Temple's bound for Be₂H₄¹¹⁺ as a piece of the simple cubic lattice

Nuclei 1–6, of charges 1, 1, 1, 1, 4, 4, are fixed at (0,0,1), (1,0,0), (1,0,1), (1,1,0), (1,1,1) and (2,1,1), in units of 0.8. An electron in ℝ³, at distances r₁, …, r₆ from them, has H = −½Δ − 1/r₁ − 1/r₂ − 1/r₃ − 1/r₄ − 4/r₅ − 4/r₆ in atomic units. We enclose its ground energy E from a trial function's mean ⟨H⟩ and variance σ².

Bounds are rounded outwards (lower ones down, upper ones up), and gaps come from the printed numbers. Each basis's ⟨H⟩ and Eckart's numerator are rounded up, and ρ and Eckart's denominator down.

The point group is C₁, and no two sites are equivalent. The distances, which the sums use unrounded, are
site | to 1 | to 2 | to 3 | to 4 | to 5 | to 6 | others' charge/distance, summed | ⟨H⟩ in its 1s orbital
1 | 0 | 1.13 | 0.8 | 1.39 | 1.13 | 1.79 | 8.63 | −7.41
2 | 1.13 | 0 | 0.8 | 0.8 | 1.13 | 1.39 | 9.81 | −7.99
3 | 0.8 | 0.8 | 0 | 1.13 | 0.8 | 1.13 | 11.9 | −8.71
4 | 1.39 | 0.8 | 1.13 | 0 | 0.8 | 1.13 | 11.4 | −8.53
5 | 1.13 | 1.13 | 0.8 | 0.8 | 0 | 0.8 | 9.27 | −17.2
6 | 1.79 | 1.39 | 1.13 | 1.13 | 0.8 | 0 | 8.05 | −16.0

If ρ is at most the next level, then ⟨(H−E)(H−ρ)⟩ ≥ 0, so E ≥ ⟨H⟩ − σ²/(ρ − ⟨H⟩) once ⟨H⟩ < ρ. Birman–Schwinger with N Sturmian shells on each of the 6 sites and a bounded tail certifies these floors under the first three levels:
N | lowest | second | third | time
2 | −22.9 | −21.8 | −13.2 | 80 ms
4 | −18.8 | −16.4 | −11.0 | 0.1 s
6 | −18.3 | −15.4 | −10.8 | 0.5 s
8 | −18.12 | −15.04 | −10.70 | 3.1 s
So take ρ = −15.1.

As a first trial function u, add up
2e^(−1.5r₅²) + 10e^(−12r₅²);
e^(−1.5r₆²) + 6e^(−12r₆²).
With T = −½Δ and V = T − H, normalized u has ⟨T⟩ = 6.91, ⟨V⟩ = 23.95, ‖Tu‖² = 163.4, 2⟨Tu,Vu⟩ = 541.1 and ⟨V²⟩ = 760.1. So ⟨H⟩ is in [−17.04, −17.03] and σ² = ‖Hu‖² − ⟨H⟩² ≈ 163.4 − 541.1 + 760.1 − 290.3, from unrounded integrals, is at most 92.1, which gives E ≥ −17.04 − 92.1/1.93 ≥ −64.8.

Now give each site Gaussians with exponents 0.3×2.5ʲ, j = 0–31 for s, 1–10 for p, 1–6 for d and 2–4 for f; the interval integrals take 44 s. Temple uses the Ritz vector, and Lehmann's bound is Temple's maximized over the basis, which grows in j or in angular momentum, whichever gives the smaller σ². The split is the percentage of σ² within 0.03 of a site, from 0.03 to 0.3, and beyond 0.3 (uncertified).
basis | size | ⟨H⟩ | σ² ≤ | split | Temple | Lehmann | its gap/(−E)
s, j≤3 | 24 | −16.92 | 64.9 | 34/54/12 | −52.6 | −48.6 | 176%
s, j≤6 | 42 | −17.77 | 52.7 | 81/15/4 | −37.6 | −33.3 | 86%
s, j≤10 | 66 | −17.80 | 13.1 | 78/7/15 | −22.7 | −22.2 | 24%
s, j≤15 | 96 | −17.80 | 3.82 | 28/22/50 | −19.3 | −19.1 | 7.2%
sp, j≤15 | 276 | −17.989 | 1.23 | 84/4/12 | −18.42 | −18.41 | 2.3%
sp, j≤20 | 306 | −17.9899 | 0.301 | 37/16/47 | −18.095 | −18.086 | 0.53%
spd, j≤20 | 486 | −17.9948 | 0.124 | 86/4/10 | −18.038 | −18.036 | 0.23%
spd, j≤25 | 516 | −17.99488 | 0.0288 | 38/20/42 | −18.0049 | −18.0037 | 0.049%
spdf, j≤25 | 642 | −17.99507 | 0.0136 | 81/8/11 | −17.9998 | −17.9994 | 0.024%
spdf, j≤31 | 678 | −17.995071 | 0.00347 | 24/31/45 | −17.99627 | −17.99598 | 0.0051%
In the last row Temple's bound is 0.00347/2.90 ≈ 0.0012 under ⟨H⟩, and beats the Sturmian floor −18.12.

Raising the top exponent from 2.7×10⁷ to 2.7×10⁹ divides σ² by 4.3 and lifts Temple's bound by 0.033, while the unrounded ⟨H⟩ moves by less than 10⁻⁹. A missing cusp costs variance in proportion to (charge × ψ)² at the site. The best ψ has |ψ| = 0.034 at {1}, |ψ| = 0.061 at {2}, |ψ| = 0.23 at {3}, |ψ| = 0.21 at {4}, |ψ| = 3.7 at {5} and |ψ| = 2.3 at {6}, which, counting every site, predicts shares of <1%, <1%, <1%, <1%, 72% and 28%; within 0.03 of the sites, the row spd, j≤20 has <1%, <1%, <1%, <1%, 71% and 29%.

Leaving out some of the 678 functions moves the two unrounded bounds as follows:
left out | ⟨H⟩ rises by | Lehmann falls by
j>10 | 0.00013 | 3.1
exponents up to 0.75 | 8.2×10⁻⁶ | 8.3×10⁻⁵
p | 0.014 | 0.18
d | 0.0037 | 0.042
f | 0.00019 | 0.0043
those on {1} | 1.1×10⁻⁵ | 0.00032
those on {2} | 3.0×10⁻⁵ | 0.00094
those on {3} | 0.00039 | 0.012
those on {4} | 0.00040 | 0.011
those on {5} | 0.63 | 0.80
those on {6} | 0.26 | 0.18

The second level's floor from N = 2, −21.8, is under E itself and can't serve as ρ. With ρ = −16.4 from N = 4, Temple's last gap would be 0.0022 in place of 0.0012. Lehmann's method with two levels under ρ = −10.7 gives E ≥ −17.99543. Its floor for the second level, with the second Ritz value, puts that level in [−14.80341, −14.80299], which is [3.19166, 3.19244] above E. By Eckart's inequality, at most (⟨H⟩ − E)/(ρ − E) ≤ 0.00036/2.89 ≤ 0.00013 of the last Ritz vector's squared norm lies outside the true state. Altogether −17.99543 ≤ E ≤ −17.995071.